Pairing of 10 active electrons in levels of a ring: quasi-spin bounds

Above two frozen levels, the model keeps five levels (m=±2, m=±3, m=±4, m=±5, m=±6) at ε = 0, 5, 12, 21, 32 (in model units), with room for Ω = 2, 2, 2, 2, 2 time-reversed pairs. All 10 electrons are paired (seniority 0). With p_j pairs in level j, and S₊ = Σ S_j₊ creating a pair in any state,
H = 10 p₂ + 24 p₃ + 42 p₄ + 64 p₅ − G S₊S₋, G = 8.
Bound the lowest energy E in this sector.

Bounds are rounded outwards (lower ones down, upper ones up), and the terms that go into them to the safe side. Gaps come from the printed numbers, unless stated otherwise.

The levels are quasi-spins 1, 1, 1, 1, 1, with S_j₊S_j₋ = p_j(Ω_j − p_j + 1). The Fermi sea p = (2, 2, 1, 0, 0) gives E ≤ 44 − 8·(2·1 + 2·1 + 1·2) = −4. The total quasi-spin is ≤ 5, so its Casimir gives S₊S₋ ≤ 5·6 = 30 and E ≥ 44 − 8·30 = −196. The state φ that attains 30 fills each level to 1/2, and has energy (1/2)·280 − 240 ≤ −100.0.

Pair vibrations (RPA). Close the lowest three levels, with six pairs and energy 68. Let b = S_j₋/√Ω_j above and S_j₊/√Ω_j below. Then b†b is at most the number of excitations and [b, b†] ≤ 1, so Bogoliubov's sum of squares for true bosons, if stable, still bounds H from below. Give the bosons the coupling 1.4, and bound the other 6.6 of G by the Casimir. The modes solve
2/z + 2/(z − 10) + 2/(z − 24) + 2/(42 − z) + 2/(64 − z) = 1/1.4.
At z = 30.26 the left side is at most 0.0661 + 0.0988 + 0.3195 + 0.1704 + 0.0593 < 1/1.4, so this chemical potential is stable, and the roots below that are ≤ 2.06, 13.14 and 30.26. Their shifts from the closed levels give the zero-point energy, and the missing pair counts at the chemical potential, so E ≥ 68 − 30.26 − (2.06 − 0) − (13.14 − 10) − (30.26 − 24) − 6.6·30 ≥ −171.8.

Schur complement. The state φ draws 5 of 10 places without replacement, so its energy variance is (5·5/9)·[13072/10 − (280/10)²] ≤ 1453.34. Orthogonal to φ the quasi-spin is ≤ 4, so S₊S₋ ≤ 4·5 and H ≥ 44 − 8·20 = −116. The lower root of (−100 − E)(−116 − E) = 1453.34 gives E ≥ −147.0.

Two-level pieces. Write H as a sum of four pieces, each with one step of the spectrum and a share of G, so that E is at least the sum of their minima. With q pairs above level k, a piece is tridiagonal in q, for two quasi-spins that Perron–Frobenius makes maximal.
k | piece | quasi-spins | q | lowest ≥
1 | 10 q − 1.04 S₊S₋ | 1, 4 | 3 to 5 | 5.00
2 | 14 q − 2.08 S₊S₋ | 2, 3 | 1 to 5 | −26.66
3 | 18 q − 2.64 S₊S₋ | 3, 2 | 0 to 4 | −51.35
4 | 22 q − 2.24 S₊S₋ | 4, 1 | 0 to 2 | −53.68
Piece 1 has diagonal (9.2, 17.12, 29.2) and off-diagonal −1.04·(√40, √40). Shifted by −5.00, its pivots are 4.20, 1.82, 0.42 > 0.
Piece 2 has diagonal (−6.8, −5.28, 4.56, 22.72, 49.2) and off-diagonal −2.08·(√40, √72, √72, √40). Shifted by 26.66, its pivots are 19.9, 12.7, 6.63, 2.37, 3.0 > 0.
Piece 4 has diagonal (−44.8, −27.28, −0.8) and off-diagonal −2.24·(√40, √40). Shifted by 53.68, its pivots are 8.88, 3.80, 0.038 > 0.
Summing all four, E ≥ −126.7.

Barta. No off-diagonal element of H is positive, so E is at least the least local energy Hψ/ψ of any ψ > 0. With the amplitude Π x_j^p_j on each placement of the 5 pairs, Hψ/ψ = Σ 2ε_j p_j − G[5 + (Σ p_j/x_j)(Σ (Ω_j − p_j) x_j)]. For x = 1, 0.9, 0.75, 0.58, 0.5, the five lowest of the 51 fillings p and the highest are
(2, 2, 1, 0, 0): 44 − 8·(5 + 5.556·2.91) ≥ −125.4
(2, 0, 1, 2, 0): 108 − 8·(5 + 6.78161·3.55) ≥ −124.6
(2, 2, 0, 1, 0): 62 − 8·(5 + 5.947·3.08) ≥ −124.6
(2, 1, 0, 2, 0): 94 − 8·(5 + 6.56·3.4) ≥ −124.5
(1, 0, 2, 2, 0): 132 − 8·(5 + 7.115·3.8) ≥ −124.3
(1, 2, 0, 0, 2): 148 − 8·(5 + 7.223·3.66) ≥ −103.5
So E ≥ −125.4.

The projected BCS state (S₁₊ + 0.89 S₂₊ + 0.74 S₃₊ + 0.58 S₄₊ + 0.45 S₅₊)⁵|0⟩/5! has a squared norm of about 11.7, the t⁵ coefficient of (1 + t)² (1 + 0.7921 t)² (1 + 0.5476 t)² (1 + 0.3364 t)² (1 + 0.2025 t)². It has ⟨p⟩ ≈ 1.37, 1.25, 1.05, 0.783, 0.538 and, from unrounded values, Σ 2ε_j⟨p_j⟩ ≤ 105.1556 and ⟨S₊S₋⟩ ≥ 27.86249, so E ≤ 105.1556 − 8·27.86249 ≤ −117.744. Barta's least and greatest local energies Hψ/ψ for a converged ψ > 0 (51 components, 20 ms) give −117.778 ≤ E ≤ −117.777, with ⟨p⟩ ≈ 1.37, 1.25, 1.05, 0.790, 0.536. That upper bound is a gain of 113.777 on the sea, of which this projected state misses 0.029%.

The column G = 8 gives the gap from each lower bound above to −117.777, as a share of that gain. The other two use their own gains, and retuned, unrounded bounds.
method | G = 2 | G = 8 | G = 32 | time
Casimir | 574% | 69% | 14% | <1 ms
bosons | 232% | 47% | 9.9% | 0.1 s
Schur | 516% | 26% | 0.26% | <1 ms
two-level pieces | 115% | 7.8% | 0.37% | 70 ms
Barta | 84% | 6.7% | 0.34% | 40 ms